Building the Kantorovich potential of five electrons on 10 sites of a square lattice

A finite lattice model has five electrons, at most one per site. The sites are A (1,0), B (1,1), C (0,2), D (1,2), E (2,2), F (1,3), G (2,3), H (3,3), J (1,4), K (2,4):

    A
    B
  C D E
    F G H
    J K

The softened Coulomb pair energy 120/√(r² + 2) is rounded to w = 69, 60, 49, 45, 38, 36, 35, 31, 28, 28 at squared distances r² = 1, 2, 4, 5, 8, 9, 10, 13, 16, 17. The mean occupations are ρ = A 0.6, B 0.3, C 0.2, D 0.85, E 0.8, F 0.25, G 0.7, H 0.25, J 0.5, K 0.55. A plan is a mixture of configurations (lists of occupied sites) with these means, and V is the least mean repulsion of any plan. No quantum state with these occupations has less.

The pair energies are
   B  C  D  E  F  G  H  J  K
A 69 45 49 45 36 35 31 28 28
B    60 69 60 49 45 38 36 35
C       69 49 60 45 35 45 38
D          69 69 60 45 49 45
E             60 69 60 45 49
F                69 49 69 60
G                   69 60 69
H                      45 60
J                         69

Given any potential u on the sites, call a configuration's repulsion minus its sum of u its net energy. If c is the lowest of the 252 net energies, averaging gives V ≥ c + Σ u_i ρ_i. Start from u = 0. The lowest configuration is ACHJK, so V ≥ c = 45 + 31 + 28 + 28 + 35 + 45 + 38 + 45 + 60 + 69 = 424.

If every lowest configuration has at most k electrons in a set S, but ρ(S) > k, raising u on S by δ gains δ(ρ(S) − k), until a fuller configuration ties. Each step scans many sets for an S with a large gain. It lists the configurations that are lowest, then one that ties with them soonest and its present net energy.
1. S = BDEFGK has ρ = 3.45 but gets 1 from ACHJK. ABCHK has 2 there, at 439, so δ = 15. Now u = (0, 15, 0, 15, 15, 15, 15, 0, 0, 15), c = 409, V ≥ 460.75.
2. S = BDEG has ρ = 2.65 but gets at most 1 from ABCHK, ABHJK, ACHJK. ABEJK has 2 there, at 464 − 15 − 15 − 15 = 419, so δ = 10. Now u = (0, 25, 0, 25, 25, 15, 25, 0, 0, 15), c = 399, V ≥ 477.25.
3. S = DEFGJ has ρ = 3.1 but gets at most 2 from ABCHK, ABEJK, ABHJK. ADEJK has 3 there, at 476 − 25 − 25 − 15 = 411, so δ = 12. Now u = (0, 25, 0, 37, 37, 27, 37, 0, 12, 15), c = 375, V ≥ 490.45.
4. S = BCDEFGHJK has ρ = 4.4 but gets 4 from ABEJK, ADEJK. BCEJK has 5 there, at 486 − 25 − 37 − 12 − 15 = 397, so δ = 22. Now u = (0, 47, 22, 59, 59, 49, 59, 22, 34, 37), c = 287, V ≥ 499.25.
5. S = DEFGHK has ρ = 3.4 but gets at most 3 from ABEJK, ADEJK, BCEJK. ADEGK has 4 there, at 518 − 59 − 59 − 59 − 37 = 304, so δ = 17. Now u = (0, 47, 22, 76, 76, 66, 76, 39, 34, 54), c = 236, V ≥ 506.05.
6. S = CFGJ has ρ = 1.65 but gets at most 1 from ADEGK, ADEHK, ADEJK. ACEGK has 2 there, at 472 − 22 − 76 − 76 − 54 = 244, so δ = 8. Now u = (0, 47, 30, 76, 76, 74, 84, 39, 42, 54), c = 228, V ≥ 511.25.
7. S = CDEFGHJK has ρ = 4.1 but gets 4 from ACEGK, ADEGK, ADEJK, BCEGK, BDGHJ. CDEGK has 5 there, at 562 − 30 − 76 − 76 − 84 − 54 = 242, so δ = 14. Now u = (0, 47, 44, 90, 90, 88, 98, 53, 56, 68), c = 172, V ≥ 512.65.
8. S = ABCDEFGJ has ρ = 4.2 but gets 4 from ACEGK, ADEGK, ADEJK, BCEGK, BDGHJ, CDEGK. ADEGJ has 5 there, at 509 − 90 − 90 − 98 − 56 = 175, so δ = 3. Now u = (3, 50, 47, 93, 93, 91, 101, 53, 59, 68), c = 160, V ≥ 513.25.
9. S = EFH has ρ = 1.3 but gets 1 from ACEGK, ADEGJ, ADEGK, ADEJK, BCEGK, BDGHJ, CDEGK. ADEFK has 2 there, at 510 − 3 − 93 − 93 − 91 − 68 = 162, so δ = 2. Now u = (3, 50, 47, 93, 95, 93, 101, 55, 59, 68), c = 158, V ≥ 513.85.
10. S = EH has ρ = 1.05 but gets 1 from ACEGK, ADEFK, ADEGJ, ADEGK, ADEJK, BCEGK, BDGHJ, BEFGK, CDEGK. BEFHJ has 2 there, at 511 − 50 − 95 − 93 − 55 − 59 = 159, so δ = 1. Now u = (3, 50, 47, 93, 96, 93, 101, 56, 59, 68), c = 157, V ≥ 513.9.

The lowest configurations can now be mixed into ρ, and such a plan attains the bound:
probability | configuration | repulsion | sum of u
0.2 | ADEFK | 49 + 45 + 36 + 28 + 69 + 69 + 45 + 60 + 49 + 60 = 510 | 353
0.2 | ADEGJ | 49 + 45 + 35 + 28 + 69 + 60 + 49 + 69 + 45 + 60 = 509 | 352
0.2 | BDGHJ | 69 + 45 + 38 + 36 + 60 + 45 + 49 + 69 + 60 + 45 = 516 | 359
0.1 | ADEGK | 49 + 45 + 35 + 28 + 69 + 60 + 45 + 69 + 49 + 69 = 518 | 361
0.1 | CDEGK | 69 + 49 + 45 + 38 + 69 + 60 + 45 + 69 + 49 + 69 = 562 | 405
0.05 | ACEGK | 45 + 45 + 35 + 28 + 49 + 45 + 38 + 69 + 49 + 69 = 472 | 315
0.05 | ADEJK | 49 + 45 + 28 + 28 + 69 + 49 + 45 + 45 + 49 + 69 = 476 | 319
0.05 | BCEGK | 60 + 60 + 45 + 35 + 49 + 45 + 38 + 69 + 49 + 69 = 519 | 362
0.05 | BEFHJ | 60 + 49 + 38 + 36 + 60 + 60 + 45 + 49 + 69 + 45 = 511 | 354
Hence V = 0.2·510 + 0.2·509 + 0.2·516 + 0.1·518 + 0.1·562 + 0.05·472 + 0.05·476 + 0.05·519 + 0.05·511 = 513.9, which is 70.36 below the mean field, Σ_{i<j} w_ij ρ_i ρ_j ≈ 584.26. Relative to that 70.36, the gap was 128% initially, 52% after step 2, 11% after step 5, 0.92% after step 8 and 0.071% after step 9.

Other starting points would have given:
trial potential | u, rounded | lowest | V ≥ | gap
the Hartree potential Σ_{j≠i} w_ij ρ_j | 178, 251, 242, 239, 241, 283, 252, 239, 223, 225 | BCFHK | 412.6 | 144%
the Fermi–Amaldi potential, 4/5 of Σ_{j≠i} w_ij ρ_j | 142, 200, 193, 191, 193, 226, 202, 191, 178, 180 | BCFHK | 428.2 | 122%
the potential of ρ less the one unit of charge nearest the site (its own first) | 152, 202, 186, 229, 227, 231, 231, 188, 188, 194 | BDFHK, BEFHJ | 507.4 | 9.2%